Boundary terms in a cluster bound for the ionic Hubbard model on the honeycomb bilayer at n = 1

Spin-½ electrons move on an infinite two-dimensional lattice with sites A, B, C and D in each cell. Each cell's bonds, with the far end's cell offset in brackets, are of two types:
  α: A–B, C–D, B–A(1,0), D–C(1,0), B–A(0,1), D–C(0,1), with t = 1
  β (between the layers): A–C, B–D, with t = 2
Each site has four bonds.

  H = −Σ_bonds t T_ij + Σ_sites [(U/2) q_i² + ε q_i],

with T_ij = Σ_σ (c†_iσ c_jσ + h.c.) and q_i = n_i − 1. Here U = 2; ε = −1 on A and D; ε = 1 on B and C. There is n = 1 electron per site, and e is the ground-state energy per site.

Take the cluster A00 B00 C00 D00 A01, with sites numbered 1 to 5 in that order. Sites are named by position, so B10 is site B of cell (1,0). Which equalities between the means of equivalent operators raise its lower bound on e most, starting from equal weights?

Bounds are rounded outwards (lower ones down, upper ones up), and a tiny safety margin can shift even round values. Gaps and percentages come from the printed numbers.

Averaging a ground state over the lattice's symmetries keeps its energy and gives equivalent terms equal means. The equivalent sites are A ~ D and B ~ C. So if a cluster operator h has the same total coefficient, for each type of term, as one cell of H − μ Σ q_i, then 4e = ⟨h⟩, which is at least the lowest level λ of h over all sectors of particle number and Sᶻ. Each bound has its own best μ, and a cluster's means refer to a mixture of the lowest states of h with the right density. The cluster has the bonds α 12 25 34, β 13 24. Equal weights give
  h = −2(T_12 + T_13 + T_24 + T_25 + T_34) + (2/3)(q_1² + q_4² + q_5²) + (q_2² + q_3²) − (2/3)(q_1 + q_4 + q_5) + (q_2 + q_3) − μ[(2/3)(q_1 + q_4 + q_5) + (q_2 + q_3)],
and e ≥ −2.5004 at μ ≈ −0.39. The largest sector has 100 states. Some of the means that should agree are (uncertified)
  q_1² 0.426, q_4² 0.426, q_5² 0.508;
  q_1 0.231, q_4 0.231, q_5 0.368;
  q_2² 0.481, q_3² 0.496;
  q_2 −0.246, q_3 −0.307;
  T_12 0.724, T_25 1.606, T_34 1.167;
  T_13 1.167, T_24 0.724.

Upper bounds come from trial states. Uncorrelated sites, filled at random so as to minimize just the on-site terms, have energy 0. A Hartree–Fock state with no appreciable local spins and about equal densities on equivalent sites gives e ≤ −1.8833. Separate strips holding 7/8 of the bonds, in matrix-product states of bond dimension 50, give e ≤ −1.8395. A gap is the distance from a lower bound to −1.8833, relative to the energy 1.8833 gained over the uncorrelated sites.

If operators F and G are equivalent in the lattice, a multiple of F − G may be added to h, and the best one forces ⟨F⟩ = ⟨G⟩. We write X_ij = Σ_σ (c†_iσ c_jσ + h.c.)(n_i,−σ − ½), Y_ij = Σ_σ (c†_iσ c_jσ + h.c.)(n_i,−σ − n_j,−σ)² and R_kij = c†_k↑ c†_k↓ (c_i↓ c_j↑ + c_j↓ c_i↑) + h.c. For the five types of operator whose means disagree most, among simple ones on up to three orbitals, imposing just the most violated relation gives
  Y_25 − Y_12, with mean 0.972: e ≥ −2.4081;
  T_25 − T_12, with mean 0.882: e ≥ −2.4106;
  T_13 − T_24, with mean 0.443: e ≥ −2.4738;
  Y_13 − Y_24, with mean 0.417: e ≥ −2.4756;
  q_4² T_25 − q_4² T_12, with mean 0.414: e ≥ −2.4302.
Each step below makes such trials and keeps the best, reoptimizing all coefficients. An arrow is a translation, and ~ another symmetry.
step | F | G | their sites | ⟨F⟩, ⟨G⟩ before | both after | lower bound | its rise as a share of the starting gap
1 | Y_25 | Y_12 | B00 A01 ~ A00 B00 | 1.409, 0.437 | 0.970 | −2.4081 | 15%
2 | T_13 | T_24 | A00 C00 ~ B00 D00 | 0.759, 0.532 | 0.650 | −2.4018 | 1.0%
3 | X_21 | X_34 | B00 A00 ~ C00 D00 | −0.176, −0.301 | −0.218 | −2.3915 | 1.7%
4 | X_14 | X_54 | A00 D00 ~ A01 D00 | 0.059, −0.053 | 0.006 | −2.3824 | 1.5%
5 | T_45 | T_14 | D00 A01 ~ A00 D00 | −0.147, −0.287 | −0.219 | −2.3776 | 0.8%
6 | T_34 | T_12 | C00 D00 ~ A00 B00 | 1.323, 1.215 | 1.215 | −2.3751 | 0.4%
7 | X_41 | X_45 | D00 A00 ~ D00 A01 | 0.037, −0.040 | −0.008 | −2.3728 | 0.4%
8 | q_5 | q_1 | A01 → A00 | 0.389, 0.273 | 0.305 | −2.3692 | 0.6%
9 | q_2 | q_3 | B00 ~ C00 | −0.280, −0.332 | −0.291 | −2.3667 | 0.4%
10 | q_2² | q_3² | B00 ~ C00 | 0.503, 0.455 | 0.490 | −2.3618 | 0.8%
11 | q_1² q_2² | q_2² q_5² | A00 B00 ~ B00 A01 | 0.301, 0.277 | 0.294 | −2.3601 | 0.3%
12 | R_314 | R_214 | C00 A00 D00 ~ B00 A00 D00 | 0.229, 0.198 | 0.206 | −2.3594 | 0.1%

At step 3 the largest mismatch, 0.165 between q_5 T_12 and q_1 T_25, would have gained 0.0027, against 0.0103 for the one kept. Steps 1, 3, 4, 5, 7, 11 and 12 bring in operators that h did not contain. Rounded to three decimals, the final certificate, at μ = −0.512, adds to h
  0.49(Y_25 − Y_12) + 0.407(T_13 − T_24) + 0.09(X_21 − X_34) + 0.269(X_14 − X_54) + 0.252(T_45 − T_14) + 0.486(T_34 − T_12) + 0.303(X_41 − X_45) + 0.334(q_5 − q_1) + 1.022(q_2 − q_3) + 0.832(q_2² − q_3²) + 0.557(q_1² q_2² − q_2² q_5²) + 0.182(R_314 − R_214).
With 0, 1, 2, … electrons the lowest levels are about 1.95, −3.20, −7.82, −8.94, −9.437, −9.437, −9.438, −8.27, −6.81, −0.95, 6.05. The proved minimum gives e ≥ −9.4377/4 ≥ −2.3595. A separate certificate, not shown, has less rounded coefficients, and its own minimum over all particle numbers gives −2.3594.

Optimizing the weights of H's terms imposes 9 relations and gives −2.3719. Whole families, with S_i the spin at i, P_ij = c†_i↑ c†_i↓ c_j↓ c_j↑ + h.c. and S_ij = ½ c†_i σ c_j + h.c. (σ being the Pauli matrices), add to that:
family | more relations | lower bound | share of that gap closed
+ q_k² T_ij | 11 | −2.3608 | 2.3%
+ X_ij | 11 | −2.3635 | 1.7%
+ R_kij | 11 | −2.3658 | 1.2%
+ S_k·S_ij | 11 | −2.3661 | 1.2%
+ q_k² S_i·S_j | 11 | −2.3667 | 1.1%
+ Y_ij | 4 | −2.3675 | 0.9%
+ q_k T_ij | 11 | −2.3683 | 0.7%
+ q_k S_i·S_j | 11 | −2.3696 | 0.5%
+ P_ij | 4 | −2.3701 | 0.4%
+ q_i q_j | 4 | −2.3706 | 0.3%
+ S_i·S_j | 4 | −2.3706 | 0.3%
+ q_i q_j² | 11 | −2.3710 | 0.2%
+ q_i² q_j² | 4 | −2.3715 | 0.1%
+ the families on up to two orbitals together | 43 | −2.3566 | 3.1%
+ the families on up to three orbitals together | 112 | −2.3566 | 3.1%
The first eight families' largest mismatches at the optimized weights are q_5² T_24 0.362 against q_4² T_13 0.298; X_41 0.055 against X_45 −0.062; R_514 −0.002 against R_145 −0.060; S_1·S_45 0.047 against S_5·S_14 −0.013; q_4² S_1·S_2 −0.069 against q_4² S_2·S_5 −0.084; Y_45 −0.072 against Y_14 −0.127; q_5 T_14 −0.035 against q_1 T_45 −0.100; q_5 S_1·S_4 0.015 against q_1 S_4·S_5 0.004.
The families T_ij and q_k q_i q_j, with four relations in all, gain next to nothing alone and have no row. The last row took 1 s from a warm start, and the twelve chosen relations reach 98% of its gain over their starting point.

The gap 0.4733 of the best bound splits among the terms of H by the difference of their uncertified means:
term | coefficient per site | mean in the bound | in the best trial state | part of the gap
q_i² on A and D | 0.5 | 0.4944 | 0.5867 | 0.0462
q_i on A and D | −0.5 | 0.2994 | 0.4163 | −0.0585
q_i² on B and C | 0.5 | 0.4944 | 0.5867 | 0.0462
q_i on B and C | 0.5 | −0.2994 | −0.4163 | −0.0585
T_ij on α bonds | −1.5 | 1.2057 | 0.4904 | 1.0730
T_ij on β bonds | −1 | 0.7430 | 1.3180 | −0.5750
These approximate parts add up to 0.4734.

Result: −2.3566 ≤ e ≤ −1.8833, a gap of 25%. The lower bound comes from adding the families on up to two orbitals together, by a separate certificate that is not shown.